Sturmian bounds for H₈⁷⁺ as an evenly spaced chain

Nuclei 1–8, each of charge 1, are fixed on the z axis at 0, 0.6, 1.2, 1.8, 2.4, 3, 3.6 and 4.2. An electron in ℝ³, at distances r₁, …, r₈ from them, has H = −½Δ − 1/r₁ − … − 1/r₈ in atomic units. We enclose its ground energy E.

Bounds are rounded outwards (lower ones down, upper ones up), and the ratios Mv/v up for E's lower bound and down for its upper one. Gaps and percentages of −E come from the printed bounds.

The point group D∞h makes the sites within {1,8}, {2,7}, {3,6} and {4,5} equivalent. The table gives the distances Rᵢⱼ, the potential of the other charges Zⱼ, and ⟨H⟩ (rounded up) in each nucleus's own 1s orbital. Distances, overlaps and matrices are shown rounded, but used unrounded.
site | to 1 | to 2 | to 3 | to 4 | to 5 | to 6 | to 7 | to 8 | Σ Zⱼ/Rᵢⱼ | 1s energy
1 | 0 | 0.6 | 1.2 | 1.8 | 2.4 | 3 | 3.6 | 4.2 | 4.32 | −3.79
2 | 0.6 | 0 | 0.6 | 1.2 | 1.8 | 2.4 | 3 | 3.6 | 5.75 | −4.41
3 | 1.2 | 0.6 | 0 | 0.6 | 1.2 | 1.8 | 2.4 | 3 | 6.31 | −4.80
4 | 1.8 | 1.2 | 0.6 | 0 | 0.6 | 1.2 | 1.8 | 2.4 | 6.53 | −4.99
Site 4 gives E ≤ −4.99, and merging all 8 units of charge gives E ≥ −32.

In the inner product of −½Δ + k²/2, k/rᵢ = Σₙ Pᵢₙ/n, where Pᵢₙ projects on the n² Sturmians of shell n about site i (hydrogen orbitals, all with exponent k). So H ≥ −k²/2 exactly when K = Σ ZᵢPᵢₙ/n is at most k (Birman–Schwinger). Past shell N, replacing 1/n by 1/(N+1) raises K and gives a lower bound on E, while replacing it by 0 gives an upper bound. As Σₙ Pᵢₙ = 1, either leaves a finite matrix.

For N = 1, K ≤ 4 + ½Σ ZᵢPᵢ₁, and that sum's nonzero eigenvalues are those of Mᵢⱼ = S(Rᵢⱼ)Zⱼ, with the overlap S(R) = (1+kR)e^(−kR). For a positive v, the top one lies between the least and greatest (Mv)ᵢ/vᵢ (Collatz–Wielandt). At k = 4.8, S(0.6) = 0.218, S(1.2) = 0.021, S(1.8) = 0.0017 and the rest are under 0.0005. Here are M, with its columns summed over equivalent sites, and a v:
M | 1,8 | 2,7 | 3,6 | 4,5 | v | Mv/v
1 | 1.000 | 0.218 | 0.021 | 0.002 | 1 | 1.241
2 | 0.218 | 1.000 | 0.218 | 0.023 | 1 | 1.459
3 | 0.021 | 0.218 | 1.002 | 0.239 | 1 | 1.481
4 | 0.002 | 0.023 | 0.239 | 1.218 | 1 | 1.482
So K ≤ 4 + 1.482/2 ≤ 4.8, and E ≥ −11.52.
For the upper bound, K ≥ Σ ZᵢPᵢ₁. At k = 2.45, S(0.6) = 0.568, S(1.2) = 0.208, S(1.8) = 0.066, S(2.4) = 0.019, S(3) = 0.0054, S(3.6) = 0.0015 and the rest are under 0.0005. Here are M, with its columns summed over equivalent sites, and a v:
M | 1,8 | 2,7 | 3,6 | 4,5 | v | Mv/v
1 | 1.000 | 0.569 | 0.214 | 0.085 | 3 | 2.674
2 | 0.569 | 1.005 | 0.587 | 0.274 | 5 | 2.607
3 | 0.214 | 0.587 | 1.066 | 0.776 | 7 | 2.463
4 | 0.085 | 0.274 | 0.776 | 1.568 | 8 | 2.450
So K reaches 2.450 ≥ 2.45, and E ≤ −3.00125.

More shells, with k tuned, give these bounds in interval arithmetic. Only functions invariant under D∞h are needed, as the ground state is positive.
N | functions | tail 8/(N+1) | lower | upper | gap/(−E) | time
1 | 4 | 4 | −11.2 | −3.0 | 130% | 30 ms
2 | 12 | 8/3 | −7.72 | −4.19 | 56% | 20 ms
3 | 24 | 2 | −6.83 | −5.11 | 27% | 30 ms
4 | 40 | 8/5 | −6.51 | −5.63 | 14% | 30 ms
6 | 84 | 8/7 | −6.35 | −6.14 | 3.3% | 40 ms
8 | 144 | 8/9 | −6.319 | −6.259 | 0.95% | 50 ms
12 | 312 | 8/13 | −6.309 | −6.295 | 0.22% | 0.1 s
16 | 544 | 8/17 | −6.3062 | −6.3015 | 0.075% | 0.4 s
20 | 840 | 8/21 | −6.3055 | −6.3030 | 0.040% | 0.9 s
From N = 12 to 20 the gap falls like N^−3.4. The upper bound passes site 4's −4.99 by N = 3. An uncertified Ritz calculation in 380 Gaussians gives −6.3045.

A cut only misprices the weight beyond it. Here, uncertified, are the N = 20 trial state's weights ⟨Pᵢₙ⟩ in percent, the Gaussians' ⟨1/rᵢ⟩ = −∂E/∂Zᵢ, and the same derivative of the N = 2 lower bound.
site | n=1 | 2 | 3 | 4 | 5 | 6 | 7 | n>7 | ⟨1/rᵢ⟩ | at N=2
1 | 1.3 | 5.7 | 13.7 | 20.4 | 21.3 | 16.0 | 9.2 | 12.4 | 0.536 | 1.11
2 | 8.3 | 16.3 | 23.4 | 21.2 | 14.8 | 7.6 | 3.5 | 4.9 | 0.798 | 1.35
3 | 25.7 | 27.3 | 23.7 | 12.0 | 6.4 | 2.1 | 1.1 | 1.7 | 1.20 | 1.66
4 | 44.1 | 31.9 | 17.2 | 3.1 | 2.5 | 0.2 | 0.4 | 0.6 | 1.54 | 1.88
So ⟨−½Δ⟩ ≈ −6.305 + 2×0.536 + 2×0.798 + 2×1.20 + 2×1.54 ≈ 1.8. Cutting only some sites from 20 shells to 2 drops the lower bound from −6.306 to −6.912 for {1,8} (9.6% of −E), −6.647 for {2,7} (5.4%), −6.452 for {3,6} (2.3%) and −6.354 for {4,5} (0.76%).

Taking one nucleus away, with the others fixed, releases its repulsion less the rise in E:
removed | N | new E | repulsion lost | net energy released
1 | 16 | [−5.8226, −5.8192] | [4.3214, 4.3215] | [3.8351, 3.8411]
2 | 16 | [−5.6612, −5.6569] | 5.75 | [5.1014, 5.1082]
3 | 16 | [−5.4194, −5.4142] | [6.3055, 6.3056] | [5.4142, 5.4220]
4 | 16 | [−5.0934, −5.0873] | [6.5277, 6.5278] | [5.3095, 5.3182]
Losing nucleus 3 provably releases most among these.